A two-dimensional donor in a magnetic field B = 0.5

With a fixed charge and no spin, H = ½(p + A)² − 1/r, with A = (−0.25y, 0.25x), in effective atomic units. Enclose E, the lowest level with L_z = m = −3, in the 2D continuum.

Bounds, including intermediate ones, are rounded outwards (lower ones down, upper ones up), and each ε up to which W ≥ 0 is proved is rounded down. Gaps and percentages come from the printed numbers.

In this sector H = H₀ − 1/r with H₀ = ½p² + 0.03125r² − 0.75. Its transverse frequency is 0.25. Its spectrum in the sector starts at E₀ = 4·0.25 − 0.75 = 0.25.

Dropping the diamagnetic term leaves the Coulomb level n = 7/2, so E ≥ −2/49 − 0.75. By the diamagnetic inequality, E ≥ −2. The tangent 0.03125r² ≥ 0.6565 − 3.44875/r² turns |m| = 3 into 1.45 and n into 1.95, so E ≥ −0.2250. Giving 0.13p² to the attraction puts its level n = 7/2 at −(2/49)/0.26. Then H₀ − 0.13p² starts at 1·√0.74 − 0.75 ≥ 0.1102. Together, E ≥ −0.0468. From above, the trial function r³ e^(−λr) with n = 7/2 has ⟨H⟩ = 0.5λ² − (2/7)λ − 0.75 + 0.5625/λ², and λ = 1.1 gives E ≤ 0.0056.

To prove E ≥ ε, show that H − ε has no negative eigenvalue. For a share t of the kinetic energy, write H − ε = [t(p² + λ²)/2 − 1/r] + W. The bracket is diagonal in the Sturmians, which are Coulomb functions with the common exponent λ and ⟨1/r⟩ = 1. Its entries are tλn − 1, with n = radial nodes + |m| + ½, so only the first few are negative. If W ≥ 0, then W ≥ WP(PWP)⁻¹PW for any projector P (Aronszajn), and with P on a few Sturmians that leaves a finite matrix. For one function φ, with w = ⟨s, Wφ⟩ on each Sturmian s, the determinant changes sign, so that one negative eigenvalue is lifted, if ⟨φ, Wφ⟩ + Σw²/(tλn − 1) < 0. Sturmians left out of a table have w = 0.

Take t = 0.2312, λ = 1.2 and ε = −0.0398. Then H₀ − 0.1156p² starts at 1·√0.7688 − 0.75 ≥ 0.12681. That is at least ε + tλ²/2 = 0.126664, so W ≥ 0. For the single Sturmian φ with n = 7/2,
  Wφ = [3.22896/r − 1.4302 + 0.03125r²]φ.
The table has each operator's element between s and φ at λ = 1. By scaling, w is their sum with the weights −1.4302/1.2 ≈ −1.191833 and 0.03125/1.2³ ≈ 0.01808449, plus 3.22896 for s = φ.
s (n) | overlap | r² | w | tλn − 1 | w²/(tλn − 1)
7/2 | 7/2 | 63 | 0.19687 | −0.02896 | −1.3383
9/2 | −√7/2 | −27√7 | 0.28478 | 0.24848 | 0.32638
11/2 | 0 | 27√7/2 | 0.64594 | 0.52592 | 0.79335
13/2 | 0 | −3√21/2 | −0.12431 | 0.80336 | 0.019235
The last column and ⟨φ, Wφ⟩ = 0.19687 add up to −0.0025 < 0. That lifts the bracket's only negative entry, so E ≥ −0.0398.

Now P takes all Sturmians with n ≤ N. The upper bound is Rayleigh–Ritz's in the same shells, with its own λ, and both are checked in interval arithmetic.
N | functions | λ | t | lower | upper | gap/binding | seconds, given λ
7/2 | 1 | 1.2 | 0.2312 | −0.0398 | 0.006 | 0.16 | 0.01
9/2 | 2 | 1.6 | 0.1606 | −0.0395 | −0.027 | 0.043 | 0.02
11/2 | 3 | 1.3 | 0.2102 | −0.03895 | −0.0355 | 0.012 | 0.03
15/2 | 5 | 1.4 | 0.1917 | −0.038952 | −0.03868 | 9.4e-4 | 0.03
19/2 | 7 | 2 | 0.1148 | −0.038957 | −0.038850 | 3.7e-4 | 0.03
25/2 | 10 | 2 | 0.1148 | −0.0388792 | −0.03887792 | 4.4e-6 | 0.03
33/2 | 14 | 3 | 0.057 | −0.0388780465 | −0.0388780394 | 2.5e-8 | 0.02
λ and t are only roughly tuned in each row, so a row can do worse than an earlier bound. The binding energy obeys 0.2888780394 ≤ E₀ − E ≤ 0.2888780465, and relative gaps use its lower end. The earlier lower bounds fall short of the best upper one by 260% (free atom), 679% (diamagnetic inequality), 64% (tangent), 2.7% (shared kinetic energy) and 0.32% (one-function projection). For a host like GaN (mass 0.22, permittivity 9.5) the energy unit is 66.3 meV, so this level lies about 19.2 meV below E₀ at 63.0 T.

At N = 19/2 and λ = 2, a small t leaves more Sturmians with tλn < 1, and a large t makes W ≥ 0 fail sooner:
t | 1/(tλ) | W ≥ 0 is proved up to ε = | lower
0.01 | 50.0 | 0.2249 | none found
0.03 | 16.7 | 0.1748 | none found
0.06 | 8.33 | 0.0995 | −0.0412
0.1148 | 4.36 | −0.0388 | −0.038957
0.22 | 2.27 | −0.3069 | −0.307

The best Ritz function's moments (uncertified), with the first trial's in brackets, are ⟨1/r⟩ ≈ 0.302 (0.314) and ⟨r²⟩ ≈ 13.8 (14.9).

Varying B:
B | E₀ | binding at least | at most
0.175 | 0.0875 | 0.17643 | 0.17644
0.35 | 0.175 | 0.24382 | 0.24383
0.5 | 0.25 | 0.28887 | 0.28888
0.7 | 0.35 | 0.33947 | 0.33949

The sector's lowest level of H + gr² is concave in g, and its slope is the mean ⟨r²⟩. So the chords between lower bounds at ±g and E ≤ −0.0388780394 enclose that mean.
g | lower at g | lower at −g | mean ≥ | ≤
0.009 | 0.0779897270 | −0.1726120957 | 12.9 | 14.9
0.0009 | −0.0265465799 | −0.0513740881 | 13.70 | 13.89
0.00009 | −0.0376376061 | −0.0401201323 | 13.782 | 13.802
The magnetic moment is −dE/dB = 1.5 − 0.125⟨r²⟩, so it lies between −0.2253 and −0.2227.